Raising a lower bound with T1 and T2 operators, a few at a time: 6 electrons in 5 orbitals of difluoramine with its N–H bond stretched to 1.55 Å

Difluoramine (F₂HN, SMILES FNF, with its heavy atoms numbered from the left), with its N–H bond stretched from 1.04 to 1.55 Å. Bond lengths in Å: F1–N 1.38. We keep 6 electrons in 5 atom-centred combinations of RHF/cc-pVDZ orbitals, and freeze the other 20. They are 1 = sp(F1→N), 2 = sp(N→F1), 3 = sp(N→H), 4 = s(H), 5 = sp(N).

Let a_p and b_p remove an up and a down electron from orbital p, and E_pq = a_p†a_q + b_p†b_q. Then H = Σ h_pq E_pq + ½ Σ (pq|rs) (E_pq E_rs − δ_qr E_ps) is defined by these rounded integrals, with h_pq = h_qp and (pq|rs) = (qp|rs) = (rs|pq). Any others are set to zero. That can drop small repulsion integrals, apart from their mean field, which we add to h. With that and the rounding, this H is only a model of the active space. Energies are in millihartree.
h11 = −3059, h22 = −3487, h33 = −3386, h44 = −2059, h55 = −3466, h12 = −469, h13 = −76, h15 = −128, h23 = −107, h24 = −22, h25 = −187, h34 = −142, h35 = −167, h45 = −95
(11|11) = 1097, (11|22) = 530, (11|33) = 404, (11|44) = 244, (11|55) = 373, (22|22) = 870, (22|33) = 708, (22|44) = 311, (22|55) = 672, (33|33) = 832, (33|44) = 388, (33|55) = 647, (44|44) = 689, (44|55) = 299, (55|55) = 826
(12|12) = 16, (13|13) = 2, (15|15) = 5, (23|23) = 61, (24|24) = 2, (25|25) = 76, (34|34) = 10, (35|35) = 73, (45|45) = 3
(11|12) = 14, (11|13) = −12, (11|14) = −9, (11|15) = −37, (11|23) = 29, (11|24) = 6, (11|25) = 61, (11|34) = −7, (11|35) = −12, (11|45) = 5, (22|12) = 28, (22|13) = 5, (22|14) = −3, (22|15) = 10, (22|23) = 25, (22|24) = 6, (22|25) = 57, (22|34) = −20, (22|35) = −5, (22|45) = 9, (33|12) = 3, (33|13) = 7, (33|15) = 12, (33|23) = 26, (33|24) = 3, (33|25) = −7, (33|34) = −6, (33|35) = 60, (33|45) = 5, (44|12) = 2, (44|13) = 3, (44|14) = 3, (44|15) = 3, (44|23) = 9, (44|24) = −5, (44|25) = −12, (44|34) = 13, (44|35) = 41, (44|45) = −14, (55|12) = −6, (55|13) = 6, (55|14) = −2, (55|15) = 19, (55|23) = −39, (55|24) = 6, (55|25) = −13, (55|34) = −20, (55|35) = −18, (55|45) = 14
(12|23) = 8, (12|25) = 15, (12|35) = −5, (13|23) = −2, (13|25) = −4, (13|35) = 2, (15|23) = −5, (15|25) = −9, (15|35) = 2, (23|24) = −3, (23|25) = 11, (23|34) = 3, (23|35) = 10, (23|45) = −3, (24|25) = 2, (24|35) = −4, (25|34) = −4, (25|35) = −29, (25|45) = 3, (34|35) = 8, (35|45) = −7

E₀ is the lowest energy of this finite-basis H for N↑ = 3 up and N↓ = 3 down electrons. Write u_p = a_p†a_p and d_p = b_p†b_p for the occupations. ⟨H⟩ is linear in the moments, the expectation values of normal-ordered products, which make up the reduced density matrices (RDMs). As H is real, we can take the state to be real, so that a product and its adjoint have the same moment. We also average every state over exchanging up and down, so that ⟨d1⟩ = ⟨u1⟩ and so on. Minimizing ⟨H⟩ over all values of the moments that meet a chosen set of necessary conditions is a semidefinite program, and gives a lower bound (the variational 2-RDM method, or bootstrap).

The N-representability conditions that we impose are:
- Sum rules: ⟨(N↑ − 3)X⟩ = ⟨(N↓ − 3)X⟩ = 0, where X is 1, a_p†a_q or b_p†b_q.
- The square O†O has ⟨O†O⟩ ≥ 0 for every real combination O of the operators in a chosen basis, so that their moment matrix ⟨A†B⟩ is positive semidefinite. It has a block for each way of changing N↑ and N↓, up to exchanging them: a†a (with b†b and 1), a†b, aa, ba, a†a†, a†b†, a and a†. Complete blocks give the P (pair), Q (hole pair) and G (particle–hole) conditions.

For a cubic operator O, the three-body terms cancel in the anticommutator {O†, O} = O†O + OO†, which we take as its square. So ⟨{O†, O}⟩ ≥ 0 is one more condition on the same moments (Erdahl). Cubic operators in the basis get blocks of their own, with entries ⟨{A†, B}⟩. The blocks are a†aa (with b†ba) and b†aa, which if complete give the T2 condition, and aaa and baa, which give T1.

This H is small enough to diagonalize, so we do that first. To make a trial state, we take the main kets of the exact lowest state, and optimize and round their amplitudes. This trial state, which we don't normalize, gives an upper bound. In its kets, pq creates the singlet pair a_p†b_q† + a_q†b_p†, and pp creates a_p†b_p†.
ψ = 500|11 34 55⟩ + 485|12 34 55⟩ + 446|11 33 55⟩ + 375|12 33 55⟩ + 272|22 34 55⟩ + 232|12 44 55⟩ + 212|11 44 55⟩ + 192|22 33 55⟩ + 152|22 44 55⟩ − 73|14 33 55⟩ − 41|24 33 55⟩ − 37|12 33 45⟩ + 37|13 44 55⟩ − 34|11 22 34⟩ − 34|11 33 45⟩ − 29|11 22 33⟩ − 23|12 33 44⟩ + 23|23 44 55⟩ − 21|11 33 44⟩ − 21|15 22 34⟩ + 19|14 22 33⟩ + 19|14 23 55⟩ − 19|15 22 33⟩ − 19|22 33 45⟩ − 17|11 35 44⟩ − 16|11 22 55⟩ − 16|14 22 55⟩ − 16|22 33 44⟩ − 15|12 35 44⟩ − 14|11 22 44⟩ − 13|11 24 33⟩ − 12|11 25 34⟩ − 9|13 22 44⟩ − 9|15 22 44⟩ − 9|22 35 44⟩ + 7|11 23 44⟩ − 7|11 25 44⟩ − 7|13 22 55⟩ + 6|11 22 45⟩ + 6|11 24 55⟩ − 5|11 24 35⟩ − 5|14 25 33⟩ + 4|15 33 44⟩
Its energy is U ≈ −12704.341, and its correlation energy, counted from the determinant of its most occupied natural orbitals, is 76. The orbitals hold 1.24, 0.76, 1.16, 0.85 and 1.99 electrons. By the gap we mean U minus the lower bound, and by a gain or loss a rise or fall of the lower bound. We also use E₀ to judge our progress and decide when to stop.

We start with every linear and quadratic operator in the basis. The bound is then −12707.304.

At each step we look for single operators or small groups that would rule out the current minimizer, and shortlist them, mainly by cheap estimates that use ψ. We try each candidate by solving again, and keep the one that raises the bound most per operator. Those that we show or work through are picked afterwards: the winner, and a sample that favours large gains and violations. Choices are made before rounding, and ties or very near ties are broken arbitrarily. Gains, losses and computed bounds follow from the rounded gaps, so a very small gain or loss shows as zero. Moments, matrix entries, weights and other diagnostics are each rounded from unrounded values, so they can disagree in the last digits, or show as zero when small. Numbers are computed in floating point unless they are called proved. Proved bounds are rounded outwards, and the windows between them come from the printed numbers, as do percentages. By the minimizer we mean the optimal moments, taken near their analytic centre if they aren't unique.

The dual solution is a certificate: it writes ⟨H⟩ as the bound plus nonnegative terms, such as weighted squares. A term's slack is its value in ψ, so the slacks add up to the gap and show where the bound, or ψ, falls short. In a tight certificate, an operator's square can therefore have a large weight only if the operator nearly annihilates ψ. A certificate's split into squares isn't unique, so squares that we quote in different places can come from different splits. If a square averages to −v at the minimizer, forcing it up to zero should raise the bound by about kv²/2, where k is its stiffness. A new operator often gains more than that, since it allows other squares too. One extra solve gives the stiffness of every square: 1/k = gᵀ(∇²Φ)⁻¹g, where g is the gradient of that average with respect to the independent moments, and Φ = −μ Σ log det is the interior-point solver's barrier, summed over the blocks and scalar inequalities, at the central path's point with μ = gap/200.

Step 1. The gap is 2.963. We try 13 candidates, and show 7.
Slack in each block or other part of the certificate, leaving out any that rounds to zero: a†a 1.72, a†b 0.32, ba 0.09, a†a† 0.24, a†b† 0.59.
The off-diagonal moments that lower the minimizer's energy most, relative to ψ, are ⟨a2†b3†b2a3⟩ = −0.018 (−0.007 in ψ; coefficient 122 in ⟨H⟩, counting every term with this moment), ⟨a2†b2†b5a5⟩ = −0.027 (−0.023 in ψ; coefficient 152 in ⟨H⟩), ⟨a1†a5⟩ = −0.0024 (−0.0034 in ψ; coefficient −512 in ⟨H⟩) and ⟨a2†b2†b3a3⟩ = −0.0057 (−0.0022 in ψ; coefficient 122 in ⟨H⟩).
add | lowest eigenvector of the enlarged matrix | eigenvalue −v | eigenvector's square in ψ | k | kv²/2 | gain
b1†a3a1, b2†a2a1, b3†a3a1 | b2†a2a1 − 0.05 b3†a3a1 + 0.04 b1†a3a1 | −0.00011 | 0.0013 | 280000 | 0.002 | 0.002
b2†a2a1, b2†a4a2, b3†a3a1, b3†a4a1, b3†a4a2 | 0.8 b2†a2a1 + 0.5 b3†a4a2 − 0.3 b3†a3a1 + 0.3 b3†a4a1 + … | −0.0022 | 0.0022 | 98000 | 0.24 | 0.234
b2†a2a1, b3†a3a1, b3†a4a1, b3†a4a2 | 0.7 b2†a2a1 + 0.5 b3†a4a2 − 0.4 b3†a3a1 + 0.3 b3†a4a1 | −0.0020 | 0.0025 | 89000 | 0.18 | 0.176
b2†a4a2, b3†a4a3, b4†a3a1 | b3†a4a3 − 0.07 b2†a4a2 + 0.06 b4†a3a1 | −0.00068 | 0.0011 | 160000 | 0.037 | 0.052
b3a2a1, b2a3a1, b1a4a1, b2a4a1, b2a4a2 | 0.7 b3a2a1 − 0.5 b2a4a2 + 0.3 b1a4a1 − 0.2 b2a4a1 + … | −0.00091 | 0.0022 | 91000 | 0.038 | 0.044
b3a2a1, b2a3a1, b1a4a1, b1a4a2, b2a4a2 | 0.8 b3a2a1 − 0.4 b2a4a2 + 0.3 b1a4a1 + 0.2 b2a3a1 + … | −0.00078 | 0.0023 | 88000 | 0.027 | 0.033
b4a3a1, b4a4a1, b4a4a2, b1a4a3, b2a4a3 | 0.6 b2a4a3 − 0.5 b1a4a3 − 0.4 b4a4a2 + 0.3 b4a3a1 + … | −0.00080 | 0.0022 | 88000 | 0.028 | 0.033
We keep b2†a2a1, b2†a4a2, b3†a3a1, b3†a4a1 and b3†a4a2.

Step 2. The gap is 2.729. We try 37 candidates, and show 8.
Terms with most slack, taking at most one from each block: the square of u4 + d4 − 0.86 d1 − 0.86 u1 + … with weight 110 has 0.5; the square of b2†a2a1 + 0.39 b3†a4a2 − 0.3 b3†a3a1 + 0.24 b3†a4a1 + … with weight 164 has 0.30.
The minimizer has ⟨u2d4⟩ = 0.179 (0.173 in ψ) and ⟨u2u4⟩ = 0.1615 (0.1641 in ψ). For A = b2†a4a2, B = b1†a4a1, C = b2†a2a1 and D = b3†a4a1,
⟨{A†, A}⟩ = ⟨u2⟩ + ⟨u2u4⟩ − ⟨u2d2⟩ − ⟨u2d4⟩ = 0.26948
⟨{A†, B}⟩ = −⟨a1†b2†b1a2⟩ = −0.285807, ⟨{B†, B}⟩ = ⟨u1⟩ + ⟨u1u4⟩ − ⟨u1d1⟩ − ⟨u1d4⟩ = 0.30375
⟨{A†, C}⟩ = −⟨u2a1†a4⟩ + ⟨d2a1†a4⟩ = −0.01127, ⟨{B†, C}⟩ = −⟨a1†b2†b4a2⟩ = 0.01125, ⟨{C†, C}⟩ = ⟨u2⟩ + ⟨u1u2⟩ − ⟨u1d2⟩ − ⟨u2d2⟩ = 0.00158
⟨{A†, D}⟩ = −⟨a1†b2†b3a2⟩ = −0.0116, ⟨{B†, D}⟩ = ⟨a1†a3⟩ − ⟨d1a1†a3⟩ − ⟨d4a1†a3⟩ = 0.0065, ⟨{C†, D}⟩ = −⟨a2†b3†b2a4⟩ = −0.0015, ⟨{D†, D}⟩ = ⟨u3⟩ + ⟨u1u4⟩ − ⟨u1d3⟩ − ⟨u3d4⟩ = 0.120
So O = A + 0.92B + 0.6C + 0.05D has ⟨{O†, O}⟩ = −0.00020, against 0.0015 in ψ.
Adding b1†a4a1 would give the enlarged matrix the lowest eigenvalue −0.00022, whose eigenvector's square has stiffness 160000, which suggests a gain of 0.004. It gains 0.005.
Other candidates:
add | eigenvector | −v | in ψ | k | kv²/2 | gain
b1†a3a1 | 0.9 b2†a2a1 + 0.3 b3†a4a2 − 0.2 b3†a3a1 + 0.03 b1†a3a1 + … | −0.00023 | 0.00091 | 1500000 | 0.040 | 0.048
b1†a3a1, b1†a3a2, b2†a3a1 | 0.6 b2†a2a1 + 0.5 b2†a3a1 + 0.4 b1†a3a2 + 0.3 b3†a4a2 + … | −0.00082 | 0.00072 | 130000 | 0.044 | 0.109
b1†a3a1, b1†a4a2, b2†a4a1 | 0.7 b1†a4a2 + 0.5 b2†a4a1 − 0.3 b2†a4a2 − 0.3 b2†a2a1 + … | −0.00070 | 0.00066 | 110000 | 0.027 | 0.095
b1†a3a2 | 0.9 b2†a2a1 + 0.3 b3†a4a2 − 0.3 b3†a3a1 − 0.06 b1†a3a2 + … | −0.00015 | 0.0012 | 1600000 | 0.018 | 0.028
b2†a4a1 | 0.9 b2†a2a1 + 0.3 b3†a4a2 − 0.2 b3†a3a1 − 0.03 b2†a4a1 + … | −0.00013 | 0.0010 | 1600000 | 0.014 | 0.026
b2†a3a2 | 0.9 b2†a2a1 + 0.3 b3†a4a2 − 0.2 b3†a3a1 − 0.03 b2†a3a2 + … | −0.00026 | 0.00088 | 1500000 | 0.051 | 0.056
b2†a5a2 | 0.9 b2†a2a1 + 0.3 b3†a4a2 − 0.3 b3†a3a1 + 0.019 b2†a5a2 + … | −0.00010 | 0.0013 | 2200000 | 0.011 | 0.021
We keep b2†a3a2, which takes two electrons from sp(N→F1) and sp(N→H) and puts one into sp(N→F1).

Step 3. The gap is 2.673. We try 40 candidates, and show 8.
The minimizer has ⟨u2d4⟩ = 0.180 (0.173 in ψ) and ⟨u2u4⟩ = 0.1612 (0.1641 in ψ). For A = b1†a4a2, B = b2†a4a1, C = b2†a4a2 and D = b1†a3a1,
⟨{A†, A}⟩ = ⟨u1⟩ − ⟨u1d2⟩ − ⟨u1d4⟩ + ⟨u2u4⟩ = 0.24147
⟨{A†, B}⟩ = −⟨a1†b1†b2a2⟩ = −0.17041, ⟨{B†, B}⟩ = ⟨u2⟩ + ⟨u1u4⟩ − ⟨u1d2⟩ − ⟨u2d4⟩ = 0.1760
⟨{A†, C}⟩ = ⟨a1†a2⟩ − ⟨d2a1†a2⟩ − ⟨d4a1†a2⟩ = 0.10387, ⟨{B†, C}⟩ = ⟨u4a1†a2⟩ − ⟨d2a1†a2⟩ = 0.0362, ⟨{C†, C}⟩ = ⟨u2⟩ + ⟨u2u4⟩ − ⟨u2d2⟩ − ⟨u2d4⟩ = 0.2688
⟨{A†, D}⟩ = ⟨a1†a3†a4a2⟩ = 0.2182, ⟨{B†, D}⟩ = −⟨a1†b4†b3a2⟩ = −0.1879, ⟨{C†, D}⟩ = 0, ⟨{D†, D}⟩ = ⟨u1⟩ + ⟨u1u3⟩ − ⟨u1d1⟩ − ⟨u1d3⟩ = 0.272
So O = A + 0.8B − 0.5C − 0.24D has ⟨{O†, O}⟩ = −0.0011, against 0.0011 in ψ.
Adding b1†a3a1, b1†a4a2 and b2†a4a1 would give eigenvalue −0.0010 and stiffness 97000, so we expect 0.049. They gain 0.091, and separately they gain 0.014, 0.006 and 0.002.
Other candidates:
add | eigenvector | −v | in ψ | k | kv²/2 | gain
b1†a3a2, b2†a3a1 | 0.6 b2†a3a1 + 0.5 b2†a2a1 + 0.5 b1†a3a2 − 0.3 b2†a3a2 + … | −0.0011 | 0.00062 | 98000 | 0.059 | 0.087
b1†a3a2, b2†a3a1, b4†a2a1 | 0.6 b2†a3a1 + 0.5 b1†a3a2 + 0.4 b2†a2a1 + 0.3 b4†a2a1 + … | −0.0013 | 0.00052 | 90000 | 0.076 | 0.099
b1†a4a3, b4†a3a2 | 0.7 b3†a4a2 + 0.4 b1†a4a3 + 0.4 b3†a4a1 + 0.3 b4†a3a2 + … | −0.00014 | 0.0019 | 140000 | 0.001 | 0.003
b2†a3a1 | 0.9 b2†a2a1 + 0.3 b3†a4a2 − 0.2 b3†a3a1 + 0.09 b2†a3a1 + … | −0.00020 | 0.00085 | 1400000 | 0.028 | 0.041
b2†a5a1 | 0.9 b2†a2a1 + 0.3 b3†a4a2 − 0.2 b3†a3a1 + 0.016 b2†a5a1 + … | −0.000086 | 0.00082 | 2700000 | 0.010 | 0.019
b2†a4a3 | 0.8 b2†a2a1 + 0.4 b2†a4a3 + 0.4 b3†a4a2 − 0.3 b3†a3a1 + … | −0.00036 | 0.0014 | 370000 | 0.024 | 0.054
b4†a2a1 | 0.9 b2†a2a1 + 0.4 b4†a2a1 + 0.3 b3†a4a2 − 0.2 b3†a3a1 + … | −0.00010 | 0.00070 | 250000 | 0.001 | 0.004
We keep b2†a4a3, which takes two electrons from sp(N→H) and s(H) and puts one into sp(N→F1).

Step 4. The gap is 2.619. We try 39 candidates, and show 7.
add | eigenvector | −v | in ψ | k | kv²/2 | gain
b1†a5a1 | 0.9 b2†a2a1 + 0.3 b3†a4a2 + 0.2 b2†a4a3 − 0.02 b1†a5a1 + … | −0.00012 | 0.00079 | 2900000 | 0.021 | 0.030
b1†a3a2, b2†a3a1 | 0.6 b2†a3a1 + 0.5 b1†a3a2 + 0.4 b2†a2a1 − 0.3 b2†a3a2 + … | −0.0010 | 0.00055 | 95000 | 0.048 | 0.077
b1†a4a3 | 0.6 b1†a4a3 + 0.5 b2†a4a3 + 0.4 b2†a2a1 + 0.3 b3†a4a2 + … | −0.00040 | 0.00061 | 220000 | 0.018 | 0.040
b1†a5a4 | 0.9 b2†a2a1 + 0.3 b2†a4a3 + 0.3 b3†a4a2 − 0.019 b1†a5a4 + … | −0.000050 | 0.00093 | 4000000 | 0.005 | 0.012
b2†a3a1 | 0.9 b2†a2a1 + 0.3 b3†a4a2 − 0.2 b3†a3a1 + 0.08 b2†a3a1 + … | −0.00016 | 0.00081 | 1800000 | 0.023 | 0.036
b2†a5a2 | 0.9 b2†a2a1 + 0.3 b3†a4a2 + 0.2 b2†a4a3 + 0.02 b2†a5a2 + … | −0.00011 | 0.00078 | 3000000 | 0.018 | 0.028
b5†a5a4 | 0.9 b2†a2a1 + 0.3 b3†a4a2 + 0.3 b2†a4a3 + 0.2 b5†a5a4 + … | −0.000042 | 0.0010 | 2700000 | 0.002 | 0.009
We keep b1†a4a3, which takes two electrons from sp(N→H) and s(H) and puts one into sp(F1→N).

Step 5. The gap is 2.579. We try 44 candidates, and show 7.
add | eigenvector | −v | in ψ | k | kv²/2 | gain
b1†a4a1, b1†a3a2, b2†a3a1 | 0.5 b2†a3a1 − 0.5 b2†a4a2 + 0.4 b1†a3a2 + 0.3 b2†a2a1 + … | −0.0011 | 0.00059 | 99000 | 0.060 | 0.116
b1†a3a2, b2†a3a1 | 0.6 b2†a3a1 + 0.5 b2†a2a1 + 0.5 b1†a3a2 − 0.3 b2†a3a2 + … | −0.00090 | 0.00055 | 92000 | 0.037 | 0.069
b1†a3a2, b2†a3a1, b3†a2a1 | 0.6 b2†a3a1 + 0.5 b1†a3a2 − 0.4 b3†a2a1 + 0.3 b2†a2a1 + … | −0.0012 | 0.00057 | 96000 | 0.069 | 0.109
b1†a3a2, b2†a3a1, b4†a2a1 | 0.6 b2†a3a1 + 0.5 b1†a3a2 + 0.4 b4†a2a1 + 0.4 b2†a2a1 + … | −0.0012 | 0.00053 | 95000 | 0.068 | 0.108
b2†a3a1 | 0.9 b2†a2a1 + 0.3 b3†a4a2 − 0.2 b3†a3a1 + 0.08 b2†a3a1 + … | −0.00015 | 0.00069 | 1500000 | 0.017 | 0.034
b3†a3a2 | 0.9 b2†a2a1 + 0.3 b3†a4a2 − 0.2 b3†a3a1 + 0.05 b3†a3a2 + … | −0.000032 | 0.00080 | 1300000 | 0.001 | 0.002
b4†a2a1 | 0.8 b2†a2a1 + 0.4 b4†a2a1 + 0.2 b3†a4a2 + 0.2 b2†a4a3 + … | −0.00010 | 0.00054 | 290000 | 0.001 | 0.006
We keep b1†a4a1, b1†a3a2 and b2†a3a1. To see why b2†a4a2 and b1†a4a1 go together, note that (b2†a4a2)†|12 34 55⟩ = −(b1†a4a1)†|12 34 55⟩ and (b2†a4a2)†|14 23 55⟩ = (b1†a4a1)†|12 34 55⟩. In ψ, |12 34 55⟩ and |14 23 55⟩ have amplitudes 485 and 19, so they cancel in the adjoint of b2†a4a2 + 0.96 b1†a4a1. Its square averages to 0.0017 in ψ, against 0.28 for b2†a4a2 alone. The new certificate has b1†a4a1 in the square of b2†a4a2 − 0.84 b2†a3a1 + 0.73 b1†a4a1 − 0.12 b3†a4a1 + …, with weight 54, and its cross terms with b1†a4a1 supply 10 of the coefficient 12 of ⟨d4a1†a3⟩ in ⟨H⟩.

Step 6. The gap is 2.463. We try 32 candidates, and show 9.
The minimizer has ⟨u1d3⟩ = 0.373 (0.369 in ψ) and ⟨d3a1†a3⟩ = 0.0264 (0.0249 in ψ; coefficient 28 in ⟨H⟩). For A = b3†a4a3, B = b1†a4a3, C = b3†a3a1 and D = b3†a4a2,
⟨{A†, A}⟩ = ⟨u3⟩ + ⟨u3u4⟩ − ⟨u3d3⟩ − ⟨u3d4⟩ = 0.00142
⟨{A†, B}⟩ = ⟨a1†a3⟩ − ⟨d3a1†a3⟩ − ⟨d4a1†a3⟩ = −0.001452, ⟨{B†, B}⟩ = ⟨u1⟩ − ⟨u1d3⟩ − ⟨u1d4⟩ + ⟨u3u4⟩ = 0.00234
⟨{A†, C}⟩ = −⟨u3a1†a4⟩ + ⟨d3a1†a4⟩ = 0.01317, ⟨{B†, C}⟩ = ⟨a1†b1†b4a3⟩ = −0.00542, ⟨{C†, C}⟩ = ⟨u3⟩ + ⟨u1u3⟩ − ⟨u1d3⟩ − ⟨u3d3⟩ = 0.327
⟨{A†, D}⟩ = ⟨u4a2†a3⟩ − ⟨d3a2†a3⟩ = 0.00567, ⟨{B†, D}⟩ = −⟨a1†b2†b3a3⟩ = −0.00486, ⟨{C†, D}⟩ = ⟨a1†a3†a4a2⟩ = 0.2190, ⟨{D†, D}⟩ = ⟨u3⟩ + ⟨u2u4⟩ − ⟨u2d3⟩ − ⟨u3d4⟩ = 0.188
So O = A + 0.6B − 0.1C + 0.1D has ⟨{O†, O}⟩ = −0.00014, against 0.0010 in ψ.
Adding b3†a4a3 would give eigenvalue −0.00077 and stiffness 130000, so we expect 0.039. It gains 0.060.
Other candidates:
add | eigenvector | −v | in ψ | k | kv²/2 | gain
b2†a4a1 | 0.6 b2†a2a1 + 0.5 b2†a3a1 + 0.4 b1†a3a2 − 0.05 b2†a4a1 + … | −0.000043 | 0.00048 | 1100000 | 0.001 | 0.005
b3†a2a1 | 0.6 b3†a2a1 − 0.5 b2†a3a1 − 0.4 b1†a3a2 − 0.3 b2†a2a1 + … | −0.00054 | 0.00057 | 140000 | 0.020 | 0.030
b4†a2a1 | 0.6 b4†a2a1 + 0.5 b2†a3a1 + 0.5 b1†a3a2 + 0.3 b2†a2a1 + … | −0.00049 | 0.00059 | 150000 | 0.018 | 0.030
b4†a3a2 | 0.5 b2†a2a1 − 0.4 b2†a3a1 − 0.4 b1†a3a2 − 0.3 b4†a3a2 + … | −0.00027 | 0.00066 | 290000 | 0.011 | 0.019
b4†a4a3 | 0.5 b2†a3a1 + 0.4 b4†a4a3 + 0.4 b1†a3a2 + 0.4 b1†a4a3 + … | −0.00042 | 0.00054 | 110000 | 0.010 | 0.021
b4†a5a4 | 0.8 b2†a2a1 + 0.4 b2†a4a3 + 0.4 b1†a4a3 − 0.011 b4†a5a4 + … | −0.000035 | 0.00049 | 2700000 | 0.002 | 0.008
b5†a5a2 | 0.7 b2†a4a2 + 0.6 b1†a4a1 − 0.3 b2†a3a1 − 0.2 b5†a5a2 + … | −0.000069 | 0.00061 | 910000 | 0.002 | 0.007
b5†a5a3 | 0.6 b2†a2a1 + 0.5 b1†a4a3 + 0.4 b2†a4a3 − 0.2 b5†a5a3 + … | −0.000093 | 0.00046 | 900000 | 0.004 | 0.017
We keep b3†a4a3, which takes two electrons from sp(N→H) and s(H) and puts one into sp(N→H). The new certificate has b3†a4a3 in the square of b3†a4a3 + 0.78 b2†a2a1 − 0.48 b2†a4a2 + 0.47 b1†a4a3 + …, with weight 78, and its cross terms with b3†a4a3 supply 76 of the coefficient 122 of ⟨a2†b3†b2a3⟩ in ⟨H⟩.

Step 7. The gap is 2.403. We try 32 candidates, and show 8.
The minimizer has ⟨u2d4⟩ = 0.178 (0.173 in ψ) and ⟨a1†b3†b4a2⟩ = 0.227 (0.222 in ψ; coefficient 0 in ⟨H⟩). For A = b1†a4a2, B = b2†a4a1, C = b2†a4a2 and D = b2†a3a2,
⟨{A†, A}⟩ = ⟨u1⟩ − ⟨u1d2⟩ − ⟨u1d4⟩ + ⟨u2u4⟩ = 0.241938
⟨{A†, B}⟩ = −⟨a1†b1†b2a2⟩ = −0.170215, ⟨{B†, B}⟩ = ⟨u2⟩ + ⟨u1u4⟩ − ⟨u1d2⟩ − ⟨u2d4⟩ = 0.17596
⟨{A†, C}⟩ = ⟨a1†a2⟩ − ⟨d2a1†a2⟩ − ⟨d4a1†a2⟩ = 0.104380, ⟨{B†, C}⟩ = ⟨u4a1†a2⟩ − ⟨d2a1†a2⟩ = 0.03690, ⟨{C†, C}⟩ = ⟨u2⟩ + ⟨u2u4⟩ − ⟨u2d2⟩ − ⟨u2d4⟩ = 0.27236
⟨{A†, D}⟩ = −⟨a1†b3†b4a2⟩ = −0.22657, ⟨{B†, D}⟩ = ⟨a1†a4†a3a2⟩ = 0.19463, ⟨{C†, D}⟩ = ⟨u2a3†a4⟩ − ⟨d2a3†a4⟩ = −0.00132, ⟨{D†, D}⟩ = ⟨u2⟩ + ⟨u2u3⟩ − ⟨u2d2⟩ − ⟨u2d3⟩ = 0.3000
So O = A + 0.84B − 0.5C + 0.2D has ⟨{O†, O}⟩ = −0.00012, against 0.0013 in ψ.
Adding b1†a4a2 and b2†a4a1 would give eigenvalue −0.00069 and stiffness 100000, so we expect 0.024. They gain 0.062, and separately they gain 0.014 and 0.014.
Other candidates:
add | eigenvector | −v | in ψ | k | kv²/2 | gain
b1†a4a2, b2†a4a1, b3†a2a1 | 0.5 b1†a4a2 + 0.5 b3†a2a1 + 0.4 b2†a4a1 − 0.3 b2†a4a2 + … | −0.0012 | 0.00029 | 110000 | 0.079 | 0.136
b2†a5a2 | 0.8 b2†a2a1 + 0.3 b1†a4a3 + 0.2 b2†a4a3 + 0.016 b2†a5a2 + … | −0.000068 | 0.00039 | 2900000 | 0.007 | 0.017
b3†a2a1 | 0.5 b3†a2a1 − 0.5 b2†a3a1 − 0.4 b1†a3a2 + 0.4 b3†a4a3 + … | −0.00045 | 0.00053 | 200000 | 0.020 | 0.037
b4†a2a1 | 0.6 b4†a2a1 + 0.5 b2†a3a1 + 0.5 b1†a3a2 − 0.3 b2†a3a2 + … | −0.00057 | 0.00061 | 160000 | 0.026 | 0.042
b4†a3a1 | 0.7 b3†a4a3 − 0.4 b2†a4a2 − 0.3 b1†a4a1 + 0.2 b4†a3a1 + … | −0.00027 | 0.00065 | 170000 | 0.006 | 0.013
b4†a3a2 | 0.4 b2†a3a1 − 0.4 b2†a2a1 − 0.4 b2†a4a2 + 0.3 b4†a3a2 + … | −0.00025 | 0.00074 | 250000 | 0.008 | 0.012
b5†a4a1 | 0.7 b3†a4a3 + 0.4 b2†a2a1 + 0.3 b1†a4a3 + 0.02 b5†a4a1 + … | −0.000072 | 0.00052 | 1900000 | 0.005 | 0.015
We keep b1†a4a2, b2†a4a1 and b3†a2a1. Note that (b2†a4a1)†|22 34 55⟩ = −(b1†a4a2)†|11 34 55⟩. These kets have amplitudes 272 and 500 in ψ, so they cancel in the adjoint of b2†a4a1 + 0.54 b1†a4a2. Its square averages to 0.065 in ψ, against 0.18 for b2†a4a1 alone. The new certificate has b1†a4a2 in the square of b1†a4a2 + 0.86 b2†a4a1 − 0.39 b2†a4a2 + 0.32 b2†a3a2 + …, with weight 89, and its cross terms with b1†a4a2 supply 70 of the coefficient 112 of ⟨d2a1†a2⟩ in ⟨H⟩.

Step 8. The gap is 2.267. We try 43 candidates, and show 9.
add | eigenvector | −v | in ψ | k | kv²/2 | gain
b1†a3a1, b4†a5a3, b5†a4a3 | 0.5 b5†a4a3 − 0.4 b3†a4a3 − 0.4 b2†a3a1 − 0.3 b1†a3a1 + … | −0.00064 | 0.00058 | 130000 | 0.027 | 0.078
b3†a5a4 | 0.8 b3†a4a3 − 0.4 b2†a4a3 + 0.2 b3†a2a1 − 0.07 b3†a5a4 + … | −0.00029 | 0.00026 | 710000 | 0.030 | 0.041
b4†a4a3 | 0.4 b2†a3a1 − 0.4 b3†a4a3 + 0.4 b1†a3a2 + 0.4 b4†a4a3 + … | −0.00030 | 0.00022 | 150000 | 0.007 | 0.018
b4†a5a3 | 0.9 b3†a4a3 − 0.3 b2†a4a3 + 0.2 b3†a2a1 + 0.04 b4†a5a3 + … | −0.00026 | 0.00032 | 740000 | 0.025 | 0.035
b4†a5a3, b5†a5a4 | 0.7 b3†a4a3 + 0.5 b5†a5a4 − 0.3 b1†a4a2 − 0.3 b1†a4a1 + … | −0.00051 | 0.00029 | 340000 | 0.044 | 0.094
b4†a5a4, b5†a4a1, b5†a4a2 | 0.7 b3†a4a3 + 0.3 b3†a2a1 − 0.3 b2†a4a2 − 0.3 b1†a4a1 + … | −0.00062 | 0.00058 | 680000 | 0.13 | 0.167
b4†a5a4, b5†a4a1, b5†a5a4 | 0.7 b3†a4a3 + 0.5 b5†a5a4 − 0.3 b1†a4a2 − 0.3 b2†a4a1 + … | −0.00069 | 0.00026 | 310000 | 0.074 | 0.141
b4†a5a4, b5†a4a3, b5†a5a4 | 0.5 b3†a4a3 + 0.5 b5†a5a4 − 0.4 b5†a4a3 − 0.3 b1†a4a1 + … | −0.00078 | 0.00041 | 250000 | 0.076 | 0.150
b5†a4a1, b5†a4a2 | 0.5 b3†a4a3 + 0.3 b3†a2a1 − 0.3 b2†a4a2 + 0.3 b1†a4a3 + … | −0.00056 | 0.00066 | 580000 | 0.091 | 0.112
We keep b5†a4a1 and b5†a4a2.

Step 9. The gap is 2.155. We try 39 candidates, and show 7.
Gains from some candidates: b1†a3a1 → 0.041; b1†a5a4 → 0.015; b2†a5a1 → 0.020; b2†a5a4 → 0.015; b3†a5a3 → 0.054; b3†a5a4 → 0.058; b4†a5a4 → 0.055.
A larger group can help where its members can't. So when progress is slow, we may also add many of a block's operators at once, and repeatedly drop those that the certificate needs least. Of the groups along the way that are small enough for one step (never over 14) and keep over 15% of the gain that the pruning starts with, we take the one that gains most per operator. Blocks that are hardly violated or lack fewer than four operators are left out. A dash means that the operators added gain too little to be worth pruning, or that pruning left no such group. In block a†aa the pruning starts from only 64 of the missing operators.
block | lowest eigenvalue if complete | missing operators | gain from all | group left by pruning | its gain | per operator
a†aa | −0.0031 | 175 | 2.084 | – | – | –
b†aa | −0.0021 | 33 | 1.693 | b1†a3a1, b1†a5a4, b2†a5a3, b3†a5a3, b4†a3a1, b4†a3a2, b5†a3a1, b5†a4a3, b5†a5a4 | 0.605 | 0.067
baa | −0.0018 | 50 | 1.079 | – | – | –
We keep b1†a3a1, b1†a5a4, b2†a5a3, b3†a5a3, b4†a3a1, b4†a3a2, b5†a3a1, b5†a4a3 and b5†a5a4.

Step 10. The gap is 1.550. We try 29 candidates, and show 10.
Slack by part: a†a 0.51, a†b 0.09, ba 0.11, a†a† 0.12, a†b† 0.30, b†aa 0.42.
Terms with most slack: the square of a5†a1 + b5†b1 − 0.67 a5†a3 − 0.67 b5†b3 + … with weight 34 has 0.18; the square of b2†a4a3 − b1†a4a3 − 0.87 b2†a4a1 − 0.83 b1†a4a2 + … with weight 71 has 0.15; the square of b2a2 + 0.88 b1a1 − 0.75 b2a1 − 0.75 b1a2 + … with weight 134 has 0.11.
add | eigenvector | −v | in ψ | k | kv²/2 | gain
b1†a5a2, b4†a5a1, b5†a2a1 | 0.7 b5†a2a1 − 0.3 b2†a2a1 − 0.3 b2†a3a1 − 0.2 b3†a4a2 + … | −0.00081 | 0.00020 | 270000 | 0.089 | 0.199
b1†a5a2, b4†a5a2, b5†a2a1 | 0.7 b5†a2a1 − 0.4 b2†a2a1 − 0.3 b2†a3a1 − 0.2 b3†a4a2 + … | −0.00077 | 0.00022 | 310000 | 0.092 | 0.186
b1†a5a3 | 0.5 b5†a4a3 − 0.4 b5†a5a4 − 0.3 b2†a3a2 − 0.1 b1†a5a3 + … | −0.000091 | 0.00033 | 630000 | 0.003 | 0.008
b2†a5a4 | 0.5 b5†a5a4 + 0.3 b1†a4a1 + 0.3 b2†a4a2 + 0.2 b2†a5a4 + … | −0.00035 | 0.00031 | 570000 | 0.035 | 0.047
b3†a5a1, b3†a3a2, b4†a5a1 | 0.6 b4†a3a1 + 0.4 b3†a4a1 − 0.3 b1†a3a1 + 0.2 b3†a3a2 + … | −0.00061 | 0.00015 | 410000 | 0.076 | 0.132
b3†a5a2, b4†a5a1, b4†a4a2 | 0.6 b4†a3a1 + 0.4 b3†a4a1 − 0.3 b3†a2a1 − 0.2 b1†a3a1 + … | −0.00074 | 0.00020 | 420000 | 0.11 | 0.153
b4†a4a2 | 0.5 b1†a4a3 − 0.4 b5†a4a3 + 0.4 b5†a5a4 + 0.1 b4†a4a2 + … | −0.000078 | 0.00025 | 950000 | 0.003 | 0.009
b4†a4a3 | 0.6 b4†a4a3 + 0.4 b3†a4a3 − 0.3 b1†a4a3 + 0.3 b2†a4a3 + … | −0.00038 | 0.00019 | 140000 | 0.010 | 0.027
b4†a5a4 | 0.4 b3†a4a2 + 0.4 b4†a3a2 − 0.3 b4†a3a1 − 0.2 b4†a5a4 + … | −0.00017 | 0.00041 | 780000 | 0.011 | 0.026
b5†a2a1 | 0.6 b2†a3a1 + 0.5 b1†a3a2 − 0.3 b5†a2a1 + 0.3 b1†a4a3 + … | −0.00019 | 0.00021 | 540000 | 0.010 | 0.021
We keep b1†a5a2, b4†a5a1 and b5†a2a1.

Step 11. The gap is 1.351. We try 26 candidates, and show 6.
Gains from some candidates: b2†a5a4 → 0.040; b3†a3a2 → 0.012; b3†a5a4 → 0.021; b3†a5a4, b4†a4a2 and b4†a5a3 → 0.136; b4†a4a1 → 0.028; b4†a5a3 → 0.048.
We again add many operators at once and prune them. In block a†aa the pruning starts from only 64 of the missing operators.
block | lowest eigenvalue if complete | missing operators | gain from all | group left by pruning | its gain | per operator
a†aa | −0.0016 | 175 | 1.280 | – | – | –
b†aa | −0.0010 | 21 | 0.889 | b2†a5a1, b2†a5a2, b2†a5a4, b3†a3a2, b3†a5a4, b4†a2a1, b4†a5a3, b5†a5a1 | 0.516 | 0.065
baa | −0.0012 | 50 | 0.511 | b1a2a1, b2a2a1, b1a3a1, b2a3a1, b3a3a1, b4a4a1, b1a5a1, b5a5a1, b4a4a3, b5a4a3 | 0.141 | 0.014
We keep b2†a5a1, b2†a5a2, b2†a5a4, b3†a3a2, b3†a5a4, b4†a2a1, b4†a5a3 and b5†a5a1.

Step 12. The gap is 0.835. We try 13 candidates, and show 7.
Terms with most slack: the square of u1 + d1 − 0.77 a1†a2 − 1.02 + … with weight 116 has 0.11; the square of b5†a4a3 + 0.94 b2†a2a1 − 0.93 b1†a4a3 + 0.78 b2†a4a3 + … with weight 86 has 0.10.
add | eigenvector | −v | in ψ | k | kv²/2 | gain
b1†a2a1 | 0.5 b1†a2a1 + 0.4 b2†a2a1 + 0.3 b5†a2a1 − 0.3 b4†a2a1 + … | −0.00019 | 0.00011 | 1100000 | 0.020 | 0.041
b1†a5a3 | 0.4 b3†a4a3 − 0.3 b1†a4a2 − 0.3 b1†a3a1 − 0.2 b1†a5a3 + … | −0.00012 | 0.00017 | 670000 | 0.005 | 0.013
b3†a5a1 | 0.5 b5†a2a1 + 0.4 b5†a5a1 − 0.3 b4†a3a1 + 0.1 b3†a5a1 + … | −0.00021 | 0.00010 | 1200000 | 0.026 | 0.049
b3†a5a2 | 0.4 b2†a2a1 + 0.3 b4†a3a1 + 0.3 b3†a4a1 − 0.2 b3†a5a2 + … | −0.00031 | 0.00011 | 960000 | 0.046 | 0.086
b4†a4a1 | 0.5 b4†a4a1 + 0.4 b3†a3a1 + 0.3 b5†a2a1 + 0.3 b5†a5a1 + … | −0.00049 | 0.000073 | 90000 | 0.011 | 0.028
b4†a5a2 | 0.5 b2†a2a1 + 0.4 b4†a2a1 − 0.3 b3†a2a1 + 0.2 b4†a5a2 + … | −0.00014 | 0.00021 | 1500000 | 0.015 | 0.038
b4†a4a3 | 0.5 b4†a4a3 + 0.3 b2†a3a2 − 0.3 b1†a4a3 − 0.3 b2†a3a1 + … | −0.00044 | 0.000091 | 45000 | 0.004 | 0.031
We keep b3†a5a2, which takes two electrons from sp(N→F1) and sp(N) and puts one into sp(N→H).

In tables, O combines the new operators, and perhaps some already in the basis, so that its square has a negative average at the minimizer.

Steps 13 to 24, showing only what we keep:
step | gap | add | O | ⟨{O†, O}⟩ | in ψ | gain
13 | 0.749 | b1†a2a1 | (no short one found with round coefficients and a sizeable violation) | – | – | 0.057
14 | 0.692 | b4†a5a4 | (no short one found with round coefficients and a sizeable violation) | – | – | 0.039
15 | 0.653 | b1†a5a1 | (no short one found with round coefficients and a sizeable violation) | – | – | 0.040
16 | 0.613 | b3†a5a1 | (no short one found with round coefficients and a sizeable violation) | – | – | 0.028
17 | 0.585 | b4†a4a2 | (no short one found with round coefficients and a sizeable violation) | – | – | 0.026
18 | 0.559 | b5†a3a2 | (no short one found with round coefficients and a sizeable violation) | – | – | 0.021
19 | 0.538 | b4†a5a2 | (no short one found with round coefficients and a sizeable violation) | – | – | 0.022
20 | 0.516 | b4†a4a3 | (no short one found with round coefficients and a sizeable violation) | – | – | 0.019
21 | 0.497 | b4†a4a1 | (no short one found with round coefficients and a sizeable violation) | – | – | 0.010
22 | 0.487 | b5†a5a3 | (no short one found with round coefficients and a sizeable violation) | – | – | 0.010
23 | 0.477 | b5†a5a2 | (no short one found with round coefficients and a sizeable violation) | – | – | 0.008
24 | 0.469 | b1†a5a3 | (no short one found with round coefficients and a sizeable violation) | – | – | 0.007

At steps 1, 10, 20, 21 and 23 we also tried adding many operators at once and pruning them, but got no better small group. With 50 operators added, the bound is −12704.803 and the gap is 0.462. We stop here, after trying one more step and undoing it, because its best candidate, b3a3a1, b1a4a1, b2a4a1, b4a4a1, b2a3a2, b3a4a3, b4a4a3, b5a4a3, b4a5a4 and b5a5a4, found by adding many operators at once and pruning them, would gain 0.027, which is only 0.0027 per operator.

To judge what completing one block would gain, we can add up kv²/2 over the negative eigenvectors that it would have at the last minimizer:
block | lowest eigenvalue | Σ kv²/2 | gain
a†aa | −0.00049 | 0.70 | 0.392
aaa | 0 | 0 | 0.000
baa | −0.00039 | 0.25 | 0.171
Completing every cubic block would leave a gap of 0.067.

The sum-of-squares certificate for the conditions that we chose, rounded to rational numbers and verified in exact arithmetic, proves E₀ ≥ −12704.804. These are some of its main squares:
weight | operator | slack
428 | b5†a2a1 + 0.44 b5†a5a1 + 0.34 b3†a5a3 + 0.27 b3†a2a1 + … | 0.023
291 | b5†a5a4 − 0.51 b5†a4a3 − 0.42 b2†a4a3 − 0.37 b3†a2a1 + … | 0.021
198 | b4†a3a1 + 0.74 b2†a4a3 + 0.7 b3†a4a1 − 0.44 b1†a4a3 + … | 0.040
185 | b1†a4a2 + 0.86 b2†a4a1 + 0.32 b3†a4a3 − 0.31 b2†a3a1 + … | 0.018
153 | b2†a4a2 + 0.88 b1†a4a1 − 0.37 b4†a2a1 − 0.36 b3†a4a2 + … | 0.016
131 | b1†a4a3 − 0.73 b4†a2a1 − 0.49 b3†a2a1 − 0.44 b2†a4a3 + … | 0.027

With the trial state, we have proved −12704.804 ≤ E₀ ≤ −12704.341, a window of 0.463, or 0.61% of ψ's correlation energy. Our earlier diagonalization gave E₀ ≈ −12704.387, so the lower bound is off by 0.417 and the upper by 0.046.